Choosing moments to bound the energy of benzocyclobutadiene in the Pariser–Parr–Pople model

The molecule is C₈H₆, with the SMILES C1=Cc2ccccc21. Its eight carbons, numbered in that order, have one π orbital each, and the nine bonds are 1–2–…–8, 1–8 and 3–8. The Hamiltonian is H = −t Σ hᵢⱼ + U Σ nᵢ↑nᵢ↓ + Σ Vᵢⱼ(nᵢ − 1)(nⱼ − 1), where hᵢⱼ = Σσ (c†ᵢσ cⱼσ + h.c.) hops along a bond. Here t = 2.4 eV and U = 8 eV. The geometry is idealized as flat, with bonds of 1.4 Å and regular rings. The last sum has each pair of atoms once. At r Å apart, Vᵢⱼ is the screened form U/(2√(1 + 0.6117r²)) rounded to 0.01 eV, which at the shortest distances gives 2.70 eV at 1.40 Å, 2.17 eV at 1.98 Å and 1.87 eV at 2.42 Å.

E₀ is the lowest energy of this finite lattice model with eight π electrons. Which of 11 families of constraints raise a lower bound on it most cheaply?

Bounds are rounded outwards (lower ones down, upper ones up). Unless stated otherwise, gaps and percentages come from the printed numbers.

The Hückel levels are ±5.6536, ±3.5454, ±2.6287 and ±0.6297 eV, so eight free electrons close a shell below a gap of 1.2594 eV, at a total of −24.91 eV. With the interaction, the best determinant found, which breaks spin symmetry with |n↑ − n↓| up to 0.65, gives E₀ ≤ −14.617 eV, and a Lanczos vector of spin 0 over 4900 determinants gives E₀ ≤ −16.068 eV. Their difference, 1.451 eV, serves as the correlation energy.

A ground state makes the matrix ⟨A†B⟩ positive semidefinite for A, B in any list of operators, and has ⟨A†(Σnᵢ − 8)⟩ = 0, so the least ⟨H⟩ under these conditions is a lower bound. The first list has 1, cᵢσ, nᵢ, nᵢ↑nᵢ↓, cᵢ↑cᵢ↓, the spins Sᵢ and their adjoints. Averaging over spin rotations, particle–hole conjugation and the symmetry (1↔2, 3↔8, 4↔7, 5↔6) leaves 78 unknown moments, and the bound is −24.915 eV, which up to rounding is no better than dropping the interaction. No state has the optimal moments found. They make atom 3 empty, single and double with probabilities p₀ = 0.000, p₁ = 1.000 and p₂ = 0.000, for which Cauchy–Schwarz limits √(⟨h₂₃⟩² + ⟨h₃₄⟩² + ⟨h₃₈⟩²) to √(8p₁)(√p₀ + √p₂) = 0.00, yet they have √(0.430² + 1.457² + 1.099²) = 1.87.

At atom 3 the equations of motion are
  [c₃↑, H] = −2.4c₂↑ − 2.4c₄↑ − 2.4c₈↑ + 8n₃↓c₃↑ + φc₃↑,
  [n₃↓c₃↑, H] = 8n₃↓c₃↑ + φn₃↓c₃↑ − 2.4(n₃↓c₂↑ − S⁻₃c₂↓ + c†₂↓c₃↑c₃↓) − 2.4(n₃↓c₄↑ − S⁻₃c₄↓ + c†₄↓c₃↑c₃↓) − 2.4(n₃↓c₈↑ − S⁻₃c₈↓ + c†₈↓c₃↑c₃↓),
where φ = 2.7(n₂ − 1) + 2.7(n₄ − 1) + 2.7(n₈ − 1) + 2.17(n₁ − 1) + … is the potential of the other atoms.
They suggest some of these 11 candidates, each taken together with adjoints, spin-rotated images and i ↔ j:
- Hubbard operators: nᵢ↓cᵢ↑ on the 8 atoms
- bond hops: c†ᵢσ cⱼσ′ on the 9 bonds
- bond pairs: cᵢσ cⱼσ′ on the 9 bonds
- spin-dressed electrons: Sᶻᵢcⱼ↑ + S⁻ᵢcⱼ↓ on the 9 bonds
- pair-dressed holes: c†ⱼ↓cᵢ↑cᵢ↓ on the 9 bonds
- spin-3/2 operators: S⁺ᵢcⱼ↓ on the 9 bonds
- electron triples: cᵢ↑cᵢ↓cⱼ↑ on the 9 bonds
- distant charge dressings: nᵢcₖ↑ on the 10 pairs i, k two bonds apart
- distant hops: c†ᵢσ cₖσ′ on the 10 pairs i, k two bonds apart
- three-site density matrices: ρ ⪰ 0 on the 12 connected triples
- four-site density matrices: ρ ⪰ 0 on the 15 connected sets of four

Each round tries every candidate left. The table gives the share of the remaining gap that it closes, and in brackets the moments that it adds. Of those that close at least 2% and a third of the round's largest share, the best per added moment is kept. A row ends when its family is kept. We stop after six rounds. Figures for sets whose bounds aren't printed use unrounded values.

candidate | round 1 | round 2 | round 3 | round 4 | round 5 | round 6
Hubbard operators | 77% (22)
bond hops | 69% (103) | 29% (103) | 48% (97)
bond pairs | 42% (42) | 0% (42) | 0% (36) | 9% (26) | 5% (8) | 3% (8)
spin-dressed electrons | 0% (66) | 28% (87)
pair-dressed holes | 42% (54) | 3% (81) | 1% (141) | 11% (129) | 7% (129) | 14% (38)
spin-3/2 operators | 0% (51) | 0% (45) | 4% (27) | 1% (27) | 0.3% (27) | 0% (10)
electron triples | 0% (51) | 1% (45) | 18% (45) | 3% (39) | 1% (39) | 0% (10)
distant charge dressings | 0% (77) | 25% (107) | 32% (174) | 17% (174) | 14% (162) | 13% (70)
distant hops | 0% (148) | <0.1% (138) | 3% (121) | 36% (93)
three-site density matrices | 62% (220) | 30% (204) | 43% (174) | 22% (150) | 8% (150) | 0% (0)
four-site density matrices | 91% (3044) | 77% (3024) | 76% (2955) | 59% (2886) | 44% (2852)

round | added | moments | largest block | seconds for the kept set | E₀ ≥ | gap/correlation energy
1 | Hubbard operators | 100 | 8 | 0.08 | −18.092 | 139%
2 | spin-dressed electrons | 187 | 17 | 0.1 | −17.517 | 100%
3 | bond hops | 284 | 17 | 0.2 | −16.821 | 52%
4 | distant hops | 377 | 17 | 0.3 | −16.549 | 33%
5 | four-site density matrices | 3229 | 20 | 40 | −16.337 | 19%
6 | pair-dressed holes | 3267 | 26 | 40 | −16.299 | 16%

The spin-dressed electrons work together with the Hubbard operators: they raise the bound by under 0.001 eV in round 1, but by 0.575 eV in round 2. Once the Hubbard operators are in, the gain from four-site density matrices falls from 8.060 eV to 1.556 eV. Leaving one family out of the final set multiplies its gap by 1.37 (Hubbard operators), 1.30 (spin-dressed electrons), 1.30 (bond hops), 1.12 (distant hops), 1.95 (four-site density matrices) and 1.16 (pair-dressed holes).

Here are some uncertified moments of the optima found, beside the symmetry-averaged trial state's. Spin correlations are left out where the energy needn't fix them yet.

moment | round 1 | round 2 | round 6 | trial state
⟨n₁↑n₁↓⟩ | 0.106 | 0.130 | 0.126 | 0.129
⟨n₃↑n₃↓⟩ | 0.149 | 0.170 | 0.165 | 0.168
⟨n₄↑n₄↓⟩ | 0.148 | 0.163 | 0.160 | 0.166
⟨n₅↑n₅↓⟩ | 0.147 | 0.163 | 0.159 | 0.165
⟨h₁₂⟩ | 1.254 | 1.406 | 1.375 | 1.465
⟨h₁₈⟩ | 0.754 | 0.602 | 0.571 | 0.503
⟨h₃₄⟩ | 1.228 | 1.307 | 1.291 | 1.313
⟨h₃₈⟩ | 0.858 | 0.960 | 0.933 | 0.951
⟨h₄₅⟩ | 1.174 | 1.115 | 1.109 | 1.086
⟨S₁·S₂⟩ | – | −0.448 | −0.442 | −0.469
⟨S₁·S₈⟩ | – | −0.131 | −0.122 | −0.098
⟨S₃·S₄⟩ | – | −0.300 | −0.299 | −0.299
⟨S₃·S₈⟩ | – | −0.177 | −0.177 | −0.173

The mean occupations per one-electron orbital, each rounded on its own, are:

level | round 1 | round 2 | round 6 | trial state
−5.6536 | 1.980 | 1.966 | 1.949 | 1.952
−3.5454 | 1.949 | 1.945 | 1.927 | 1.918
−2.6287 | 1.912 | 1.926 | 1.903 | 1.899
−0.6297 | 1.473 | 1.681 | 1.633 | 1.705
0.6297 | 0.527 | 0.319 | 0.367 | 0.295
2.6287 | 0.088 | 0.074 | 0.097 | 0.100
3.5454 | 0.051 | 0.055 | 0.073 | 0.082
5.6536 | 0.020 | 0.034 | 0.051 | 0.048

With the multipliers checked in interval arithmetic, the families kept give −16.299 ≤ E₀ ≤ −16.068 eV. For the plain Hubbard model on the same graph, in units of t, here is the bracket with the first list and Hubbard operators, and the share of it that one more family closes. Families that would need 1800 moments or more in the original model are left out.

model | Hubbard, U = 1t | Hubbard, U = 2t | Hubbard, U = 4t
E₀ ≤ | −8.550 | −7.047 | −4.920
E₀ ≥ | −8.707 | −7.473 | −5.721
bond hops | 0% | 0% | 0%
bond pairs | 0% | 0% | 0%
spin-dressed electrons | 56% | 58% | 57%
pair-dressed holes | 7% | 6% | 5%
spin-3/2 operators | 0% | 0% | 0%
electron triples | 0% | 0% | 0%
distant charge dressings | 21% | 12% | 5%
distant hops | 0% | 0% | 0%
three-site density matrices | 6% | 13% | 22%